Proving the ground-state spin of a dimer of edge-sharing t₂g ions with four electrons as the crystal field varies

The cluster has six orbitals and four electrons, with model parameters in eV:
- ion A: orbitals xz, yz and xy at ε = 0, with xz and yz raised by 0.5; U = 2, J = 0.3
- ion B: orbitals xz, yz and xy at ε = −0.5, with xz and yz raised by 0.5; U = 2, J = 0.3
Each atom has Σ εᵢnᵢ + U Σ nᵢ↑nᵢ↓, plus Kanamori's (U − 5J/2)nᵢnⱼ − 2J Sᵢ·Sⱼ + J(c†ᵢ↑c†ᵢ↓cⱼ↓cⱼ↑ + h.c.) for each pair of its orbitals. The hopping −t Σσ (c†ᵢσ cⱼσ + h.c.) has t = 1.4 for A(xy)–B(xy); t = −0.2 for A(xz)–B(yz) and A(yz)–B(xz).

Let H(λ) be this Hamiltonian with λ eV added to the levels of A(xy) and B(xy). E(S) is the finite model's lowest energy with four electrons and total spin S. Which spin is lowest at each point of 0.5 ≤ λ ≤ 3?

Lower bounds are rounded down (after a tiny safety margin that can shift even round values), intervals where the spin is proved are rounded inwards, and those that contain a crossing outwards. Percentages come from the printed intervals.

Values on a grid prove nothing in between, but each E is a minimum of functions linear in λ, and so is concave. It therefore lies above the chord through any two lower bounds, between their points, and below the straight line ⟨H(λ)⟩ of any one trial state, whose slope is that state's occupation of the raised orbitals. The lower bounds below come from verified Cholesky factorizations (the numbers of multiplets are 105 for S = 0, 105 for S = 1 and 15 for S = 2; 0.2 s in all), and the lines from the lowest state at each point, rounded upwards.

λ | E(0) ≥ | line above E(0) | E(1) ≥ | line above E(1) | E(2) ≥ | line above E(2)
0.5 | 1.3204 | 0.3226 + 1.9959λ | 1.2550 | 0.2582 + 1.9938λ | 1.9807 | 1.4808 + 1.0001λ
1 | 2.3176 | 0.3253 + 1.9924λ | 2.2506 | 0.2632 + 1.9875λ | 2.4807 | 1.4808 + 1.0001λ
1.3 | 2.9147 | 0.3308 + 1.9878λ | 2.8455 | 0.2749 + 1.9775λ | 2.7807 | 1.4808 + 1.0001λ
1.5 | 3.0805 | 3.0119 + 0.0458λ | 3.0614 | 1.5612 + 1.0002λ | 2.9807 | 1.4808 + 1.0001λ
1.7 | 3.0842 | 3.0713 + 0.0077λ | 3.1277 | 3.1217 + 0.0036λ | 3.1807 | 1.4808 + 1.0001λ
2 | 3.0854 | 3.0811 + 0.0023λ | 3.1283 | 3.1261 + 0.0012λ | 3.1999 | 3.2001 + 0.0001λ
3 | 3.0864 | 3.0853 + 0.0004λ | 3.1288 | 3.1283 + 0.0003λ | 3.1999 | 3.2001 + 0.0001λ

The lines above E(1) from λ = 0.5 and 1 meet at λ ≈ 0.79365, at a height of 1.8406. The nearest rival chord, under E(0), is at 1.9061 there and clears both ends too, so S = 1 on that whole interval. Between λ = 1 and 1.3, the chord under E(2) minus the line 0.2632 + 1.9875λ above E(1) goes from 0.2300 to −0.06625, which gives S = 1 from 1 up to 1.232. Between λ = 1.5 and 1.7, the chord under E(0) minus the line 1.4808 + 1.0001λ above E(2) goes from 0.09955 to −0.09677, which gives S = 2 from 1.5 up to 1.6014. Between λ = 1.7 and 1.5, the chord under E(2) minus the line 3.0713 + 0.0077λ above E(0) goes from 0.09631 to −0.10215, which gives S = 0 from 1.7 down to 1.6030. The points were chosen one at a time, each near the middle of a long stretch that was still open. Using every interval's chords and the lines from its two ends, they decide this much:

point added | proved | share of the range left open
0.5 and 3 | S = 1 on (0.5, 0.55); S = 0 on (2.95, 3) | 96%
2 | S = 1 on (0.5, 0.57); S = 0 on (1.97, 3) | 56%
1 | S = 1 on (0.5, 1.05); S = 0 on (1.96, 3) | 36%
1.5 | S = 1 on (0.5, 1.14); S = 2 on (1.38, 1.59); S = 0 on (1.74, 3) | 16%
1.3 | S = 1 on (0.5, 1.23); S = 2 on (1.24, 1.59); S = 0 on (1.74, 3) | 6.4%
1.7 | S = 1 on (0.5, 1.2335); S = 2 on (1.2344, 1.6014); S = 0 on (1.603, 3) | 0.10%

The triplet and the quintet cross somewhere in 1.2335 ≤ λ ≤ 1.2344. At λ = 1.3 their lines' slopes are 1.9775 and 1.0001, so raising λ favours the quintet. The quintet and the singlet cross somewhere in 1.6014 ≤ λ ≤ 1.6030. At λ = 1.7 their lines' slopes are 1.0001 and 0.0077, so raising λ favours the singlet.